Is there a gap in a four-state chain with the moves 10 ↔ 32 and 11 ↔ 30?

Each site of an infinite chain has the states |0⟩, |1⟩, |2⟩, |3⟩, and H = Σhᵢ, where hᵢ acts on 2 consecutive sites as P₁ + P₂ + P₃, with orthogonal projectors on
P₁: |10⟩ − |32⟩
P₂: |11⟩ − |30⟩
P₃: |02⟩
Bound Δ, the infimum of the positive spectrum over all finite defects and domain walls between zero-energy states.

All bounds are rounded outwards (lower ones down, upper ones up). The percentage width comes from the printed bounds.

The moves conserve the count N(1) − N(2) + 2N(3). Up to period 3, the repeating patterns on which no term acts are 0, 2, 3, 12, 13, 012, 122, 123 and 133.

Upper bounds. H maps a finite defect in such patterns only to other shapes and positions of it, and any positive level among these is at least Δ. A search of thousands of defects for low levels gave these examples:
- …000 1 000… and …000 32 000… form a closed class, which stays in place. On it 2H = [[1,−1], [−1,1]]. Here there is 1 zero mode, and the next level is 1.
- …333 222… and …333 10 222… form a closed class, which stays in place. On it 2H = [[1,−1], [−1,3]]. Here the lowest level is (2 − √2)/2 ≤ 0.2929.
- …333 01 222…, …333 111 222… and …333 130 222… form a closed class, which stays in place. On it 2H = [[1,−1,0], [−1,2,−1], [0,−1,3]]. Here the lowest level is (2 − √3)/2 ≤ 0.133975.

On 3 sites, h₁+h₂ splits the strings on which it acts into connected classes:
002 (and 5 more with this spectrum): 1
010 032 (and 9 more with this spectrum): [[1,−1], [−1,1]]/2, eigenvalues 0, 1
102 322 (and 1 more with this spectrum): [[3,−1], [−1,1]]/2, characteristic polynomial 2x² − 4x + 1, eigenvalues (2 − √2)/2, (2 + √2)/2
110 132 300 (and 1 more with this spectrum): [[2,−1,−1], [−1,1,0], [−1,0,1]]/2, eigenvalues 0, 1/2, 3/2

A short certificate, checked exactly, is M = 0.6{h₁,h₂} + 0.4{h₂,h₃} + {h₁,h₃} + ΣᵢΣ_P aᵢ(P) Pᵢ ≥ 0, where h = ΣP:
projector | a₁, a₂, a₃ | 1 − Σa
P₁ | 0.4, 0.3, 0.22 | 0.08
P₂ | 0.37, 0.45, 0.1 | 0.08
P₃ | 0.01, 0.5, 0.41 | 0.08
The anticommutators have total weight 1 at each distance up to 2, as in H², and farther terms commute and have products ≥ 0. So the translates of M add up to at most H² − 0.08H, and Δ ≥ 0.08.

Lower bounds. Let εₘ be the least nonzero level of m consecutive terms with open ends. Terms more than 1 apart commute, so their products are ≥ 0, and ‖h‖ ≤ 1. Squaring the block and adding its translates, as Knabe did, then gives Δ ≥ (mεₘ − 1)/(m − 1), which no length below makes positive. More flexibly, a semidefinite program makes Σᵢⱼhᵢhⱼ/(m − |i − j|) − γΣhᵢ/m + Y⊗1 − 1⊗Y ≥ 0 on the block, where Y acts on the excited states of m − 1 terms, within each class of strings that they connect. Over all translates Y cancels and only distant products are missing, so H² ≥ γH and Δ ≥ γ.
m | largest matrix | εₘ ≥ | in the class of | unknowns in Y | γ | seconds
2 | 3 | 0.2928 | 102 | 3 | none | 0.02
3 | 5 | 0.1339 | 1112 | 28 | 0.116 | 0.2
4 | 8 | 0.1339 | 01112 | 186 | 0.133974 | 1
5 | 13 | 0.1339 | 001112 | – | not run | 0.3

What mattered at m = 4. Each version of that inequality is limited by a worst block state (uncertified), whose products at distance 0, 1, … add up to about the best γ, in units of its energy. With Y = 0 it has 9, 36, 41, 14% of its energy on successive terms (averaged over degenerate states), whereas Y forces equal shares.
version | % of its energy in the leading parts of h | products by distance | γ
Y = 0 | P₂: 67, P₃: 33 | 1.000, −1.155, ≈0, ≈0 | none
no products beyond distance 1 | P₂: 86, P₃: 14 | 1.0000, −0.9103 | 0.0897
full | P₂: 67, P₃: 33 | 1.000, −0.866, ≈0, ≈0 | 0.133974

So 0.133974 ≤ Δ ≤ 0.133975, a width of under 0.001% of the upper bound.